Rabi-coupled bosons on the comb at filling 1

Each site of the infinite comb (a backbone of A sites, each with one B site hanging from it) holds any number of bosons a and b, with n = n_a + n_b. An A site (1/2 of all) has 2 backbone bonds and 1 tooth bond, and a B site has 1 tooth bond.
H = −Σ_backbone K_ij − 2 Σ_tooth K_ij + Σ u_i, with K_ij = a_i†a_j + b_i†b_j + h.c. and u = 15n_a(n_a − 1) + 15n_b(n_b − 1) + 15n_a n_b − (a†b + b†a).
Bound e, the lowest energy per site at mean density ⟨n⟩ = 1.

Bounds and percentage ranges are rounded outwards (lower ends down, upper ends up), and the tail's coefficients down. Gaps and other percentages come from the printed numbers.

Anderson's bound writes H as a sum of overlapping cluster Hamiltonians h, each at least its lowest level. A chemical potential handles the density: replacing u by v = u − 8n shifts e by −8. Each h conserves N = Σ n, so small N can be diagonalized (levels at or near the minimum are rounded down, to certified floors). For the tail of large N, h is bounded by a sum of one-site floors, since ±K_ij ≤ n_i + n_j, and minimizing over the composition, with a†b + b†a ≤ n, gives u ≥ (45/4)n² − 16n.
A backbone bond has h = −K₁₂ + ¼(v₁ + v₂). On |b, b⟩, |a, b⟩, |a, a⟩, |b², 0⟩, |ab, 0⟩, |a², 0⟩ (symmetrized) it is [−4, −¼√2, 0, −2, 0, 0; −¼√2, −4, −¼√2, 0, −2, 0; 0, −¼√2, −4, 0, 0, −2; −2, 0, 0, 7/2, −¼√2, 0; 0, −2, 0, −¼√2, −1/4, −¼√2; 0, 0, −2, 0, −¼√2, 7/2]. For N = 0…4 the lowest levels are 0, −3.25, −5.2103, −4.323, −1.704. For whole n the floor is 2.8125n² − 7n ≥ 8n − 19.6875 on each end, so h ≥ 8N − 39.375, which is at least 0.625 from N = 5 on.
A tooth bond, from A to B, has h = −2K₁₂ + ½v₁ + v₂. For N = 0…3 the lowest levels are 0, −9.76, −14.504, −11.577. For whole n the floor is 5.625n² − 14n ≥ 8n − 21.5 on A and 11.25n² − 26n ≥ 8n − 23 on B, so h ≥ 8N − 44.5, which is at least −12.5 from N = 4 on.
So e ≥ 8 + 1/2 × (−5.2103) + 1/2 × (−14.504) ≥ −1.858.

For the star of bonds around an A site, let h be 0.93u − 6.7n at the centre, plus the mean of 0.07u − 0.6n − K over its 2 backbone neighbours, plus u − 7.3n − 2K for its tooth neighbour. For N = 0…7 the lowest levels are 0, −10.015, −16.792, −17.29, −17.6532, −17.545, −17.245, −16.323, and none is below −15.138 from there to N = 13. For whole n the floor is 10.4625n² − 24.58n ≥ 4n − 18.1175 on the centre, 0.39375n² − 1.36n ≥ 4n − 18.227 on each of 2 tips and 11.25n² − 25.3n ≥ 4n − 18.05 on one tip, so h ≥ 4N − 72.6215, which is at least −16.6215 from N = 14 on. The stars add up to H with u replaced by u − 7.3n, so e ≥ 7.3 + 1/2 × (−17.6532) ≥ −1.527.

Trial states bound e from above. The best Gutzwiller product of one-site states that was found has n = 1. On-site energy −1 and hopping 0 give e ≤ −1.000. Products of clusters of 2 sites, holding all the tooth bonds, give −1.382. A pair gas starts from n = 1 everywhere, each site in its lowest state, with energy −1. Exciting a bond to the normalized first-order correction to its two sites costs Δ = 18.87, with matrix element τ = 1.924 and 3.849 on backbone and tooth bonds. Let ψ be the square root of a distribution that excites disjoint bonds with weight y² each, y = 0.092 and 0.19. As ψ ≥ 0 and no off-diagonal element of H is positive, other hops can be dropped, and a bond that is excited with probability w adds at most w(Δ − 2τ/y). The monomer–dimer recursion gives w ≥ 0.007702 and 0.03430. With 1/2 and 1/2 bonds per site that adds at most −0.459, so e ≤ −1.459. Matrix-product states of bond dimension 2, 4, 8 and 12 give −1.251, −1.483, −1.484 and −1.485.

In the table, a cluster's bonds first have equal weights within a class, each with its share of its ends. Then each u, n and bond gets its own weight. The chemical potential is optimized for every entry. Sectors up to the listed N (lower for a row's smaller clusters) are certified one by one, on symmetric states, which hold the lowest level by Perron–Frobenius. Gaps from the reweighted bounds to −1.485 are relative to T = 0.959, the size of the hopping energy in the matrix-product state.
clusters | sites | N ≤ | states in the largest sector | e ≥ (equal) | e ≥ (reweighted) | gap | seconds
bonds | 2, 2 | 18 | 1330 | −1.858 | −1.839 | 37% | 1
pairs of adjacent bonds of one class + tooth bonds | 3, 2 | 8 | 671 | −1.763 | −1.738 | 26% | 0.4
stars | 4 | 13 | 40188 | −1.561 | −1.527 | 4.4% | 23
sections 2 sites long | 4 | 10 | 9752 | −1.583 | −1.583 | 10% | 0.6

Once averaged over the lattice's symmetries, a state has the same ⟨n⟩, ⟨u⟩ and ⟨K⟩ throughout each class, and reweighting exploits that. The optimum of the equally weighted stars has these uncertified averages:
part | averages | its best share of the class's u or K
α: 1 A site of degree 3 | ⟨n⟩ = 1.00, ⟨u⟩ = −0.24 | 0.93
β: 2 A sites of degree 1 | ⟨n⟩ = 1.00, ⟨u⟩ = −0.78 | 0.07
γ: 1 B site of degree 1 | ⟨n⟩ = 1.00, ⟨u⟩ = −0.53 | 1.00
2 backbone bonds α–β | ⟨K⟩ = 0.51 | 1.00
1 tooth bond α–γ | ⟨K⟩ = 0.85 | 1.00
After reweighting, ⟨u⟩ = −0.33 on A sites, ⟨u⟩ = −0.58 on B sites, ⟨K⟩ = 0.57 on backbone bonds and ⟨K⟩ = 0.79 on tooth bonds. Leaving the weights of n or of u unoptimized gives −1.538 or −1.561. With all weights free, also making equivalent sites agree on every P(n) up to n = 4 gives −1.526. At the reweighted optimum (−1.527) the 4-site cluster has N = 4. Thus −1.526 ≤ e ≤ −1.485, and the Gutzwiller bound is too high by 50% to 55% of T.

With the hopping scaled by s, using reweighted sections 2 sites long:
s | e ≥ | Gutzwiller e ≤
1/4 | −1.037 | −1.000
1/2 | −1.147 | −1.000
3/4 | −1.330 | −1.000
5/4 | −1.902 | −1.077
3/2 | −2.281 | −1.306
2 | −3.194 | −2.030
As e is concave in s, the true hopping energy at s = 1 is at least (−2.281 + 1.485)/0.5 = −1.592 and at most (−1.485 + 1.147)/0.5 = −0.676.